Dicke model of 2 + 50 qubits with a diamagnetic term

Qubits with Pauli matrices X, Y, Z form groups of N = 2 and 50, and Σₛ sums over group s. They couple to an untruncated mode through q = a + a† and yₛ = ΣₛXᵢ/√Nₛ. In units of a's quantum,
H = a†a + Σ₁Zᵢ + 2Σ₂Zᵢ + 0.1q² + 0.3qy₁ + 0.25qy₂.
Enclose the ground energy E over all spin sectors, and ⟨q²⟩.

Bounds and percentage ranges are rounded outwards (lower ends down, upper ends up), and product states' energies are rounded up. Gaps and percentage errors come from the printed numbers.

With |A|² = A†A, a†a = |a − a†|²/4 + q²/4 − 1/2, so the commuting coordinates x = (q, y₁, y₂) have the potential xᵀKx/4, with K = [1.4, 0.6, 0.5; 0.6, 0, 0; 0.5, 0, 0]. The qubits' splittings are Δ = 2, 4. If each group were an oscillator (Holstein–Primakoff), the squared frequencies would be the eigenvalues of diag(1, 2, 4)(K + diag(0, 2, 4)), so z³ − 21.4z² + 90.28z − 74.08 = 0 and z ≈ 1.09, 4.25, 16.1. The unrounded roots estimate E as (Σ√z − 7)/2 − 102 ≈ −101.944448. A product state with ⟨X⟩ = 0, 0, and each mode in its best Gaussian state, gives E ≤ −101.90839. Ritz's method on 1488 permutation-symmetric states about it gives E ≤ −101.94404, a gain of C ≈ 0.0357.

From below, subtract |A|²/4 for one operator A on each mode and each qubit, as if the ground state were a Gaussian in x.
For a: A = (a − a†) + 1.135q + 0.193y₁ + 0.098y₂. Its commutator leaves (1.135 − 1)/2 = 0.0675.
For a qubit of group 1: A = −icY + 1.428(X − y₁/√2) + (0.27q + 1.413y₁ − 0.004y₂)/√2. Its own X has the weight 1.428 + (1.413 − 1.428)/2 = 1.4205, so c = 2/1.4205 ≈ 1.407955 makes the commutator supply Z. In the sum over the group, Σ(X − y/√N)² = N − y² and its cross terms cancel, so the group costs 2(c² + 1.428²)/4 ≤ 2.01077.
For a qubit of group 2: A = −icY + 2.001(X − y₂/√50) + (0.195q − 0.006y₁ + 1.998y₂)/√50. Its own X has the weight 2.001 + (1.998 − 2.001)/50 = 2.00094, so c = 4/2.00094 ≈ 1.9990604, and the cost is 50(c² + 2.001²)/4 ≤ 100.00305.
Let W's rows be the linear forms in x that end each A. What is left of K is
K + diag(0, 1.428², 2.001²) − WᵀW = [0.00085, 0.000605, 0.00024; 0.000605, 0.00533, −0.001274; 0.00024, −0.001274, 0.002377].
That is positive semidefinite, with the nonzero pivots 8.5e-4, 0.0049, 0.0019, so E ≥ 0.0675 − 2.01077 − 100.00305 = −101.94632.

With more digits, and with parts of W left out:
restriction | lower bound | gap/C | time
no x in the mode's A (adiabatic) | −102.501 | 16 | 20 ms
W diagonal | −102.497 | 15 | 10 ms
no q in the qubits' A | −102.021 | 2.2 | 10 ms
no y in the mode's A | −101.962 | 0.50 | 10 ms
no restriction | −101.94420 | 0.0045 | 10 ms
The oscillator estimate is too low by 0.69% to 1.2% of C.

Re-optimized squares give H + 0.01q² ≥ −101.93509 and H − 0.01q² ≥ −101.95346. Subtracting E ≤ −101.94404 and dividing shows 0.895 ≤ ⟨q²⟩ ≤ 0.942 in the ground state, where a's vacuum has 1.

With one thing changed, and C taken afresh in each row:
change | product state's energy (⟨X⟩ = 0) | oscillator estimate | E | gap/C
mode–qubit couplings × 0.25 | −101.9083920 | −101.9105294 | [−101.9105294, −101.9105281] | 6.1e-4
× 0.5 | −101.9083920 | −101.9170280 | [−101.9170150, −101.9170067] | 9.6e-4
× 0.75 | −101.908392 | −101.928162 | [−101.928089, −101.928047] | 0.0021
× 1.5 | −101.90839 | −101.99661 | [−101.99482, −101.99384] | 0.011
× 2 | −101.9083 | −102.0931 | [−102.0825, −102.0772] | 0.031
each N × 4 | −407.908392 | −407.944448 | [−407.944385, −407.944344] | 0.0011
each N × 20 | −2039.908392 | −2039.944448 | [−2039.944445, −2039.944427] | 5.0e-4